A particle on a square with one lead

A particle hops with amplitude −1 along the bonds 1–2, 1–4, 2–3, 3–4, and along semi-infinite chains: one at site 2. The graph's sites have energies ε, and the chains' sites 0. Is the bottom of the spectrum, E₀, a bound state below the band edge −2?
  (a) ε = (0, 0, 0, 0)
  (b) ε = (−1, 0, 0, −1)
  (c) ε = (−1, 0, 0, 0)
  (d) ε = (2, 0, 0, 2)

Bounds are rounded outwards (lower ones down, upper ones up). Percentages come from the rounded numbers as printed.

(a) No hopping is positive, so for any positive ψ, H minus the ratios Hψ/ψ is a sum of squares. The least ratio is therefore a lower bound, even if ψ is not normalizable. Let ψ change by a factor x with each step out along a chain, where the ratio is then −x − 1/x. With x = 7/11 and ψ = (11, 14, 11, 10), Hψ on the graph is
  −14 − 10 = −24, −11 − 11 − 98/11 = −340/11, −14 − 10 = −24, −11 − 11 = −22
The least ratio is −170/77 there and −170/77 outside, so E₀ ≥ −170/77 ≥ −2.2078.

For an upper bound, take x = 2/3 and ψ = (7, 9, 7, 6). A chain at site i has the amplitudes ψᵢx, ψᵢx², …, which add ψᵢ²x²/(1 − x²) to the squared norm and −2ψᵢ²x/(1 − x²) to the energy. Over the chains Σψᵢ² = 81, so ⟨H⟩ = [−2(63 + 42 + 63 + 42) − 81·(12/5)]/[215 + 81·(4/5)] = −3072/1399 ≤ −2.1958. As that is below −2, the particle binds.

Hence −2.2078 ≤ E₀ ≤ −2.1958, a gap of 6.1% of the trial state's binding energy (2.1958 − 2 = 0.1958). Numerically (uncertified) E₀ ≈ −2.1974, so the lower bound has 87% of the slack.

(b) With x = 4/9 and ψ = (30, 22, 19, 29), Hψ is
  −30 − 22 − 29 = −81, −30 − 19 − 88/9 = −529/9, −22 − 29 = −51, −29 − 30 − 19 = −78
The least ratio is −27/10 there and −97/36 outside, so E₀ ≥ −27/10 = −2.7.

For an upper bound, take x = 4/9 and ψ = (8, 6, 5, 8). Over the chains Σψᵢ² = 36, so ⟨H⟩ = [−2(48 + 64 + 30 + 40) − 64 − 64 − 36·(72/65)]/[189 + 36·(16/65)] ≤ −2.6881. As that is below −2, the particle binds.

Hence −2.7 ≤ E₀ ≤ −2.6881, a gap of 1.7% of the trial state's binding energy (2.6881 − 2 = 0.6881). Numerically E₀ ≈ −2.6894, so the lower bound has 89% of the slack.

(c) With x = 6/11 and ψ = (23, 19, 14, 15), Hψ is
  −23 − 19 − 15 = −57, −23 − 14 − 114/11 = −521/11, −19 − 15 = −34, −23 − 14 = −37
The least ratio is −521/209 there and −157/66 outside, so E₀ ≥ −521/209 ≥ −2.4929.

For an upper bound, take x = 1/2 and ψ = (5, 4, 3, 3). Over the chains Σψᵢ² = 16, so ⟨H⟩ = [−2(20 + 15 + 12 + 9) − 25 − 16·(4/3)]/[59 + 16·(1/3)] = −475/193 ≤ −2.4611. As that is below −2, the particle binds.

Hence −2.4929 ≤ E₀ ≤ −2.4611, a gap of 6.9% of the trial state's binding energy (2.4611 − 2 = 0.4611). Numerically E₀ ≈ −2.4639, so the lower bound has 91% of the slack.

(d) With x = 1 and ψ = (1, 3, 2, 1), Hψ is
  2 − 3 − 1 = −2, −1 − 2 − 3 = −6, −3 − 1 = −4, 2 − 1 − 2 = −1
The least ratio is −2 there and −2 outside, so E₀ ≥ −2. So nothing binds below the band. Long waves on a chain approach −2, so E₀ = −2.